Ising model on the fcc lattice, with J₁, J₃, Y and h

The infinite fcc lattice consists of the integer points (x, y, z) with x + y + z even, with metric R² = x² + y² + z². Each site has a spin σ = ±1, and H = Σ J σᵢσⱼ + Σ Y σᵢσⱼσₖσₗ − Σ h σᵢ, counting each pair once, with couplings labelled by symmetry class. Y acts on every image of the regular tetrahedron (0,0,0), (1,1,0), (1,0,1), (0,1,1) (2 per site).

class | R² | example | pairs per site
1 | 2 | (0,0,0) to (1,1,0) | 6
3 | 6 | (0,0,0) to (2,1,1) | 12

Bound the ground-state energy per site, E₀, for (J₁, J₃, Y, h) = (3, −1, −1, 1), (5, 4, −2, 55), (−20, 7, −7, 6), (4, −1, 1, 14) and (3, 1, 1, 14).

With spatial averages M = ⟨σ⟩, C = ⟨σᵢσⱼ⟩ and U = ⟨σᵢσⱼσₖσₗ⟩, the energy per site is E = 6J₁C₁ + 12J₃C₃ + 2YU − hM. An inequality that holds in every state of a small cluster can be averaged over all the cluster's symmetry images. That makes it a linear constraint on these moments in any configuration, periodic or not. Below, a, b, c, … are the values on a cluster's sites, in order, and brackets give the classes of their pairs. Each step adds a constraint that the last optimum violates, and minimizes E again. The steps were picked from a wider search, with the final certificate known.

For (3, −1, −1, 1), E = −M + 18C₁ − 12C₃ − 2U. Term by term, E ≥ −33 at the moments (M, C₁, C₃, U) = (1, −1, 1, 1).
On the pair a (0,0,0), b (1,1,0) [in class 1], L₁ = ⟨(1−a)(1−b)⟩ = 1 − 2M + C₁ ≥ 0. It was −2 at the last optimum; now linear programming gives E ≥ −32 at (0, −1, 1, 1).
On the triangle a (2,0,0), b (1,1,0), c (0,−1,1) [ab in class 1; ac, bc in 3], ⟨(a+b−c)²⟩ = 3 + 2C₁ − 4C₃ ≥ 1, as the sum is odd, so L₂ = 1 + C₁ − 2C₃ ≥ 0. It was −2; now E ≥ −20 at (0, −1, 0, 1).
On (0,0,0), (1,1,0), (1,0,1) [all pairs in class 1], (a+b+c)² ≥ 1 gives L₃ = 1 + 3C₁ ≥ 0. It was −2; now E ≥ −37/3 at (1/3, −1/3, 1/3, 1).
On the regular tetrahedron a (0,0,0), b (1,1,0), c (1,0,1), d (0,1,1) [all pairs in class 1], ⟨(a+b+c+d−1)²⟩ = 5 − 8M + 12C₁ ≥ 1, so L₄ = 1 − 2M + 3C₁ ≥ 0. It was −2/3; now E ≥ −12 at (0, −1/3, 1/3, 1).
The certificate is E + 12 = 6L₂ + (7/2)L₃ + (1/2)L₄ + 2(1 − U), in which no term is negative. From above, a search of periodic cells suggests σ = −1 only where 2x + z ≡ 0, 1 mod 4 (4-site cell, chalcopyrite-like order). Per cell 16 of 24 and 16 of 48 pairs are antiparallel, which matches the optimum, so E₀ = −12.
Relative to the ordering energy (a uniformly random configuration’s energy minus this one’s), 12, the gap went 175%, 167%, 67%, 2.8%, 0, and dropping one constraint reopens it to 67% (L₂), 58% (L₃) or 2.8% (L₄). For general couplings the multipliers are −6J₃ on L₂, (4J₁ + 4J₃ − h)/2 on L₃, h/2 on L₄ and −2Y on (1 − U). Varying h alone, the proof holds for 0 ≤ h ≤ 8.

For (5, 4, −2, 55), E = −55M + 30C₁ + 48C₃ − 4U. With L₁ to L₄, E ≥ −159/2 at (1/2, 0, −1, 1).
On (0,0,0), (2,1,1) [in class 3], L₅ = ⟨(1−a)(1−b)⟩ = 1 − 2M + C₃ ≥ 0. It was −1; now E ≥ −62 at (0, −1/3, −1, 1).
On (1,2,−1), (0,0,0), (2,1,1) [all pairs in class 3], (a+b+c)² ≥ 1 gives L₆ = 1 + 3C₃ ≥ 0. It was −2; now E ≥ −125/3 at (1/3, −1/9, −1/3, 1).
On the tetrahedron a (0,−1,−1), b (2,0,0), c (1,1,0), d (1,0,1) [bc, bd, cd in 1; ab, ac, ad in 3], ⟨(a+b+c+d−1)²⟩ = 5 − 8M + 6C₁ + 6C₃ ≥ 1, so L₇ = 2 − 4M + 3C₁ + 3C₃ ≥ 0. It was −2/3; now E ≥ −35 at (1/3, 1/9, −1/3, 1).
The certificate is E + 35 = (15/2)L₅ + (7/2)L₆ + 10L₇ + 4(1 − U). Take σ = −1 only where z ≡ 0 mod 3 (3-site cell). Per cell 8 of 18 and 24 of 36 pairs are antiparallel, which matches the optimum, so E₀ = −35.
Relative to the ordering energy, 35, the gap went 127%, 77%, 19%, 0, and dropping one constraint reopens it to 29% (L₅), 20% (L₆) or 19% (L₇). As M = 1/3 − (1/2)L₅ + (1/6)L₆, any configuration within ε of E₀ has 1/3 − (1/15)ε ≤ M ≤ 1/3 + (1/21)ε.

For (−20, 7, −7, 6), E = −6M − 120C₁ + 84C₃ − 14U. With L₁ to L₇, E ≥ −164 at (1/3, 1, −1/3, 1).
On (0,0,0), (1,1,0), (−1,0,1) [ab, ac in 1; bc in 3], (b+c−a)² ≥ 1 gives L₈ = 1 − 2C₁ + C₃ ≥ 0. It was −4/3; now E ≥ −84 at (1/3, 1/3, −1/3, 1).
On the centred triangle a (0,1,−1), b (−1,−1,0), c (0,0,0), d (1,0,1) [ac, bc, cd in 1; ab, ad, bd in 3], ⟨(a+b−c+d−1)²⟩ = 5 − 4M − 6C₁ + 6C₃ ≥ 1, so L₉ = 2 − 2M − 3C₁ + 3C₃ ≥ 0. It was −2/3; now E ≥ −82 at (0, 1/3, −1/3, 1).
The certificate is E + 82 = (13/2)L₆ + (111/2)L₈ + 3L₉ + 14(1 − U). Take σ = −1 only where z ≡ 0, 1 mod 4 (4-site cell). Per cell 8 of 24 and 32 of 48 pairs are antiparallel, which matches the optimum, so E₀ = −82.
Relative to the ordering energy, 82, the gap went 100%, 2.4%, 0, and dropping one constraint reopens it to 16% (L₆), 90% (L₈) or 2.4% (L₉). The simpler choice of σ = −1 only where z ≡ 0 mod 3 (3-site cell) has moments (1/3, 1/9, −1/3, 1), so the certificate's nonzero term is L₈ = 4/9, and it lies (111/2)·(4/9) = 74/3 above the lower bound.

For (4, −1, 1, 14), E = −14M + 24C₁ − 12C₃ + 2U. With L₁ to L₉, E ≥ −15 at (1/2, 0, 1/2, −1).
On the sites of L₇, ⟨(b+c+d−a−1)²⟩ = 5 − 4M + 6C₁ − 6C₃ ≥ 1, so L₁₀ = 2 − 2M + 3C₁ − 3C₃ ≥ 0. It was −1/2; now E ≥ −14 at (0, −1/3, 1/3, −1).
On the regular tetrahedron a (0,0,0), b (1,1,0), c (1,0,1), d (0,1,1) [all pairs in class 1; abcd in U], ⟨(1−a)(1−b)(1−c)(1−d) + (1+a)(1+b)(1+c)(1+d)⟩ = 2 + 12C₁ + 2U, so L₁₁ = 1 + 6C₁ + U ≥ 0. It was −2; now E ≥ −13 at (1/2, 0, 1/3, −1).
The certificate is E + 13 = 3L₁ + 4L₁₀ + (3/2)L₁₁ + (1/2)(1 + U). Take σ = −1 only where 2x + z ≡ 0 mod 4 (4-site cell, D0₂₂ order). Per cell 12 of 24 and 16 of 48 pairs are antiparallel, which matches the optimum, so E₀ = −13.
Relative to the ordering energy, 13, the gap went 15%, 7.7%, 0, and dropping one constraint reopens it to 15% (L₁₀) or 7.7% (L₁₁). Dropping just L₁ costs nothing. For general couplings the multipliers are (8J₃ + h)/2 on L₁, −4J₃ on L₁₀, (12J₁ + 16J₃ − h)/12 on L₁₁ and (24Y + h − 12J₁ − 16J₃)/12 on (1 + U). Varying h alone, the proof holds for 8 ≤ h ≤ 32. Below 8 the structure is beaten by σ = −1 only where 2x + z ≡ 0, 1 mod 4 (4-site cell, chalcopyrite-like order), with moments (0, −1/3, 1/3, 1).

For (3, 1, 1, 14), E = −14M + 18C₁ + 12C₃ + 2U. With L₁ to L₁₁, E ≥ −19/2 at (1/4, 0, −1/3, −1).
On a (0,0,0), b (1,1,0), c (1,0,1), d (0,1,1), e (2,2,2), add these lines, whose means follow the arrows:
  −(a + b + c + d) − 2e → −6M
  bc + bd + cd → 3C₁
  2(be + ce + de) → 6C₃
  abcd → U
Over 2⁵ states the least sum is −4, so L₁₂ = 4 − 6M + 3C₁ + 6C₃ + U ≥ 0. It was −1/2; now E ≥ −46/5 at (1/5, −1/15, −1/3, −3/5).
On a (0,−1,−1), b (2,0,0), c (1,1,0), d (1,0,1), e (2,1,1), f (0,2,2), add:
  −2(a + b + c + d + e + f) → −12M
  3cd + bc + bd + be + ce + de → 8C₁
  2(ab + ac + ad + cf + df + ef) → 12C₃
  bcde → U
Over 2⁶ states the least sum is −7, so L₁₃ = 7 − 12M + 8C₁ + 12C₃ + U ≥ 0. It was −8/15; now E ≥ −9 at (1/2, 0, 0, −1).
The certificate is E + 9 = (1/2)L₄ + L₇ + (5/4)L₁₁ + (3/4)L₁₃. Take σ = −1 only at (0,0,0), with periods (2,0,0), (0,2,0), (0,0,2) (4-site cell, L1₂ order). Per cell 12 of 24 and 24 of 48 pairs are antiparallel, which matches the optimum, so E₀ = −9.
Relative to the ordering energy, 9, the gap went 5.6%, 2.2%, 0, and dropping one constraint reopens it to 2.8% (L₇), 26% (L₁₁) or 2.2% (L₁₃). Dropping just L₄ costs nothing. The simpler choice of σ = −1 only where y ≡ 0 mod 2 (2-site cell, L1₀ order) has moments (0, −1/3, −1/3, 1), so the certificate's nonzero term is L₁₃ = 4/3, and it lies (3/4)·(4/3) = 1 above the lower bound.

The searches whose results were kept took 2 s.